Ground-state positivity for a cluster–Ising model on a square

Each site has a spin ½ with Pauli matrices X, Y, Z, and a string is a product of these. Without a trial state, bound ⟨O⟩ from below in every ground state, for
  (a) H = −X₁Z₂Z₄ − Z₁X₂Z₃ − Z₂X₃Z₄ − Z₁Z₃X₄ + 2Z₁Z₂ + 2Z₁Z₄ + 2Z₂Z₃ + 2Z₃Z₄
    O = X₁Z₂Z₄
  (b) H = −X₁Z₂Z₄ − 3Z₁X₂Z₃ − Z₂X₃Z₄ − Z₁Z₃X₄ + 2Y₁Y₂ + 2Y₁Y₄ + Y₂Y₃ + 2Y₃Y₄
    O = Z₁X₂Z₃
  (c) H = −X₁Z₂Z₄ − Z₁X₂Z₃ − Z₂X₃Z₄ − Z₁Z₃X₄ − Z₁Z₂ − Z₁Z₄ − Z₂Z₃ − Z₃Z₄
    O = Z₁Z₃X₄

Lower bounds are rounded down. Percentages come from the rounded numbers as printed.

(a) No operator A can lower a ground state's energy E₀, so ⟨A†[H, A]⟩ = ⟨A†(H − E₀)A⟩ ≥ 0. Write Re for the Hermitian part. Squares have nonnegative means in any state. Take
  A₁ = 4Z₁ − iY₁Z₂Z₄
    [H, A₁] = 8iY₁Z₂Z₄ − 2Z₁ − 4X₁Z₄ − 4X₁Z₂
    Re(A₁†[H, A₁]) = −16 + 34X₁Z₂Z₄ − 4Z₁Z₂ − 4Z₁Z₄
  A₂ = 1 − 3X₁Z₂Z₄ + iY₁Z₄ + 2iY₁Z₂
    A₂†A₂ = 15 − 6X₁Z₂Z₄ + 6Z₁Z₂ + 12Z₁Z₄ + 4Z₂Z₄
Let W = 3Re(A₁†[H, A₁]) + A₂†A₂, and compare it with O term by term:
operator | coefficient in W | in 96·O
X₁Z₂Z₄ | 3·34 − 6 = 96 | 96
Z₁Z₂ | 3·(−4) + 6 = −6 | 0
Z₁Z₄ | 3·(−4) + 12 = 0 | 0
Z₂Z₄ | 4 | 0
1 | 3·(−16) + 15 = −33 | 0
So 96·O = W + 33 + 6Z₁Z₂ − 4Z₂Z₄. As ⟨W⟩ ≥ 0 and no string's mean exceeds 1 in size, ⟨O⟩ ≥ (33 − 6 − 4)/96 = 23/96 ≥ 0.2395.

Numerically (uncertified) the mean is 0.291, of which the bound proves 82%.

(b) A commutator with H has mean 0 in any eigenstate. Take
  A₁ = 7Y₃Y₄ − 4iZ₁X₂X₃Y₄
    [H, A₁] = 14iX₁Z₂Y₃X₄ + 8Y₁Y₂X₃X₄ + 42iZ₁X₂X₃Y₄ − 24Y₃Y₄ + 16X₁X₂X₃ − 16Z₁X₂Z₃
    Re(A₁†[H, A₁]) = −336 + 130X₁Z₂Z₄ − 112Y₁Y₂Z₃Z₄ + 390Z₁X₂Z₃ − 64Y₁Y₄ − 64Y₃Y₄
  A₂ = 10 − 5Z₁X₂Z₃ − 5X₁Z₂Z₄ + Y₁Y₄ + 6Y₃Y₄ + 3Y₁Y₂Z₃Z₄ − 2iZ₁X₂X₃Y₄
    A₂†A₂ = 200 − 154Z₁X₂Z₃ − 130X₁Z₂Z₄ + 20Y₁Y₄ + 100Y₃Y₄ + 110Y₁Y₂Z₃Z₄ − 10Z₁Z₂X₄ − 16Y₁Y₂X₃X₄ + 12Y₁Y₃ + 4X₁X₂X₃
  A₃ = 3Y₁Y₄ − 2Y₃Y₄ − 2Z₁Y₂Y₃Z₄
    A₃² = 17 − 12Y₁Y₃ + 12X₁Y₂Y₃X₄
  i[H, X₁X₂Z₃Y₄]/2 = 3Y₁Y₄ − X₁Y₂Y₃X₄ + 2Z₁X₂Z₃ − 2X₁X₂X₃, whose mean is 0
  i[H, Z₁X₂X₃Y₄]/2 = −Y₁Y₂X₃X₄ + 3Y₃Y₄ − 2X₁X₂X₃ + 2Z₁X₂Z₃, whose mean is 0
Let W = Re(A₁†[H, A₁]) + A₂†A₂ + A₃² + 14(i[H, X₁X₂Z₃Y₄]/2) − 12(i[H, Z₁X₂X₃Y₄]/2):
operator | in W | in 240·O
Z₁X₂Z₃ | 390 − 154 + 14·2 − 12·2 = 240 | 240
X₁Z₂Z₄ | 130 − 130 = 0 | 0
Y₁Y₂Z₃Z₄ | −112 + 110 = −2 | 0
Y₁Y₄ | −64 + 20 + 14·3 = −2 | 0
Y₃Y₄ | −64 + 100 − 12·3 = 0 | 0
Z₁Z₂X₄ | −10 | 0
Y₁Y₂X₃X₄ | −16 − 12·(−1) = −4 | 0
Y₁Y₃ | 12 − 12 = 0 | 0
X₁X₂X₃ | 4 + 14·(−2) − 12·(−2) = 0 | 0
X₁Y₂Y₃X₄ | 12 + 14·(−1) = −2 | 0
1 | −336 + 200 + 17 = −119 | 0
So 240·O = W + 119 + 2Y₁Y₂Z₃Z₄ + 2Y₁Y₄ + 10Z₁Z₂X₄ + 4Y₁Y₂X₃X₄ + 2X₁Y₂Y₃X₄. Thus ⟨O⟩ ≥ (119 − 2 − 2 − 10 − 4 − 2)/240 = 0.4125.

Numerically the mean is 0.667, of which the bound proves 62%.

(c) Take
  A₁ = 2Z₄ − iZ₁Z₃Y₄
    [H, A₁] = 4iZ₁Z₃Y₄ − 2Z₄ + 2Z₃X₄ + 2Z₁X₄
    Re(A₁†[H, A₁]) = −8 + 10Z₁Z₃X₄ + 2Z₁Z₄ + 2Z₃Z₄
  A₂ = 9Y₁ − 4iX₁Z₃X₄ − 4iX₁Z₄ − 4Y₁Z₃Z₄
    A₂†A₂ = 129 − 72Z₁Z₃X₄ − 72Z₁Z₄ − 72Z₃Z₄ + 32Z₁Z₃
Let W = 36Re(A₁†[H, A₁]) + A₂†A₂:
operator | in W | in 288·O
Z₁Z₃X₄ | 36·10 − 72 = 288 | 288
Z₁Z₄ | 36·2 − 72 = 0 | 0
Z₃Z₄ | 36·2 − 72 = 0 | 0
Z₁Z₃ | 32 | 0
1 | 36·(−8) + 129 = −159 | 0
So 288·O = W + 159 − 32Z₁Z₃. Thus ⟨O⟩ ≥ (159 − 32)/288 = 127/288 ≥ 0.4409.

Numerically the mean is 0.653, of which the bound proves 68%.